Density-matrix conditions for a six-site cluster with 11 bonds in the attractive Hubbard model

The six sites have one orbital each, and the 11 bonds are 1–2–3–4–5–6, 1–5, 1–6, 2–5, 2–6, 3–5 and 4–6. The Hamiltonian is H = −t Σ hᵢⱼ + U Σ nᵢ↑nᵢ↓, where hᵢⱼ = Σσ (c†ᵢσ cⱼσ + h.c.) hops along a bond. Here t = −1 and U = −6, so energies are in units of |t|.

We bound E₀, the lowest energy of this finite lattice model with seven electrons and any spin, by minimizing ⟨H⟩ under conditions that every two-electron density matrix obeys. The dual solutions are verified in interval arithmetic.

Bounds are rounded outwards (lower ones down, upper ones up, after a tiny safety margin that can shift even round values). Gaps, gains and their percentages come from the printed numbers.

The one-electron levels are −2, −1.489, −1, 0, 0.711 and 3.778, so seven free electrons leave an open shell, with one in the orbital at 0. The best determinant found gives E₀ ≤ −22.490 and a Lanczos vector of spin 1/2 over 300 determinants gives E₀ ≤ −23.339, a correlation energy of 0.849.

Averaged over spin rotations and the symmetry (2↔6, 3↔4), the one- and two-electron density matrices have 204 distinct entries, which fix ⟨H⟩ and are tied by ⟨Σnᵢ⟩ = 7 and ⟨c†c(Σnᵢ − 7)⟩ = 0. Condition D asks for ⟨A†A⟩ ≥ 0 for every combination A of products cc, which gives blocks of 21 singlet and 15 triplet pairs. Alone, it lets all 21 electron pairs take the ground state of two electrons with the one-body terms divided by 6. That energy is at least −6.0646 for a singlet and −0.5816 for a triplet, so E₀ ≥ 21×(−6.0646) = −127.3566. This puts 2.68 electrons in one orbital.

Q does the same for c†c†, and G for c†c less a constant, with 36 charge and 36 spin operators. T1 and T2 ask for ⟨A†A + AA†⟩ ≥ 0 with A made of ccc or of c†cc, in which three-electron terms cancel; T2 has 216 spin-½ and 90 spin-3/2 operators. Symmetry splits the blocks further.

conditions | largest block | seconds | E₀ ≥ | gap/correlation energy
DQ | 13 | 0.05 | −67.105 | 5155%
DG | 20 | 0.08 | −25.339 | 236%
DQG | 20 | 0.1 | −25.225 | 222%
DQG + T1 | 36 | 0.2 | −25.043 | 201%
DQG + T2 terms within a bond | 40 | 0.2 | −25.172 | 216%
DQG + T2 terms on any two sites | 52 | 0.2 | −25.069 | 204%
DQG + T1 + T2 | 112 | 1.4 | −24.919 | 186%
DQG at Sᶻ = ½, without the spin average | 39 | 0.8 | −23.816 | 56%

The optima found violate the missing conditions by these lowest eigenvalues, for A with a unit vector of coefficients over distinct products of spin orbitals.

optimum | Q (singlet, triplet) | G (charge, spin) | T1 (spin ½, 3/2) | T2 (spin ½, 3/2)
D | −1.1, −1.0 | −4.8, −6.7 | −1.6, −1.6 | −6.7, −6.7
DQ | imposed | −1.4, −1.6 | −0.45, −0.44 | −1.6, −1.6
DG | −0.10, −0.059 | imposed | −0.11, −0.074 | −0.16, −0.11
DQG | imposed | imposed | −0.088, −0.087 | −0.081, −0.056
DQG + T1 | imposed | imposed | imposed | −0.039, −0.032

A most violated T2 operator at the DQG optimum has 0.2%, 38.1% and 61.7% of its weight on one, two and three sites. Of the 0.306 that T1 and T2 gain together, T1 alone brings 59% and T2 within bonds 17%. Taking one block out of DQG lowers its unrounded bound by 41.689 for G's spin block, 0.056 for G's charge block, 0.029 for D's singlets, 0.028 for Q's singlets and 0.016 for Q's triplets, and by under 0.001 for D's triplets. Some of the uncertified optimal moments compare with the symmetry-averaged trial state's as follows.

moment | DQ | DQG | all five | trial state
⟨n₁⟩ | 1.149 | 1.161 | 1.174 | 1.018
⟨n₂⟩ | 1.175 | 1.266 | 1.244 | 1.306
⟨n₃⟩ | 1.157 | 0.899 | 0.973 | 0.894
⟨n₅⟩ | 1.188 | 1.509 | 1.393 | 1.582
⟨n₁↑n₁↓⟩ | 1.841 | 0.510 | 0.517 | 0.382
⟨n₂↑n₂↓⟩ | 1.812 | 0.560 | 0.548 | 0.510
⟨n₃↑n₃↓⟩ | 1.833 | 0.391 | 0.429 | 0.303
⟨n₅↑n₅↓⟩ | 1.795 | 0.678 | 0.610 | 0.666
⟨h₁₂⟩ | −0.136 | −0.754 | −0.706 | −0.879
⟨h₁₅⟩ | −0.152 | −0.555 | −0.551 | −0.533
⟨h₂₃⟩ | −0.146 | −0.557 | −0.518 | −0.576
⟨h₂₅⟩ | −0.161 | −0.619 | −0.592 | −0.660
⟨h₂₆⟩ | −0.143 | −0.475 | −0.492 | −0.440
⟨S₁·S₂⟩ | −0.004 | −0.035 | −0.035 | −0.035
⟨S₁·S₅⟩ | −0.005 | −0.023 | −0.025 | −0.018
⟨S₂·S₃⟩ | −0.005 | −0.022 | −0.021 | −0.016
⟨S₂·S₅⟩ | −0.006 | −0.024 | −0.027 | −0.025
natural occupation 3 | 1.241 | 1.691 | 1.640 | 1.751
natural occupation 4 | 1.119 | 0.948 | 1.054 | 1.006
natural occupation 5 | 1.069 | 0.533 | 0.666 | 0.330

As the electron number N varies, the first three rungs give these lower bounds.

N | best determinant | trial spin | E₀ ≤ | DQ | DG | DQG | last gap/correlation energy
3 | −9.240 | 1/2 | −9.478 | −19.434 | −11.257 | −11.257 | 747%
4 | −14.099 | 0 | −14.826 | −37.379 | −14.964 | −14.964 | 19%
5 | −16.008 | 1/2 | −16.687 | −61.274 | −18.611 | −18.606 | 283%
6 | −20.703 | 0 | −21.746 | −90.001 | −22.128 | −22.112 | 35%
7 | −22.490 | 1/2 | −23.339 | −67.105 | −25.339 | −25.225 | 222%
8 | −26.902 | 0 | −27.982 | −49.721 | −28.319 | −28.152 | 16%
9 | −28.504 | 1/2 | −29.339 | −38.442 | −31.088 | −30.529 | 143%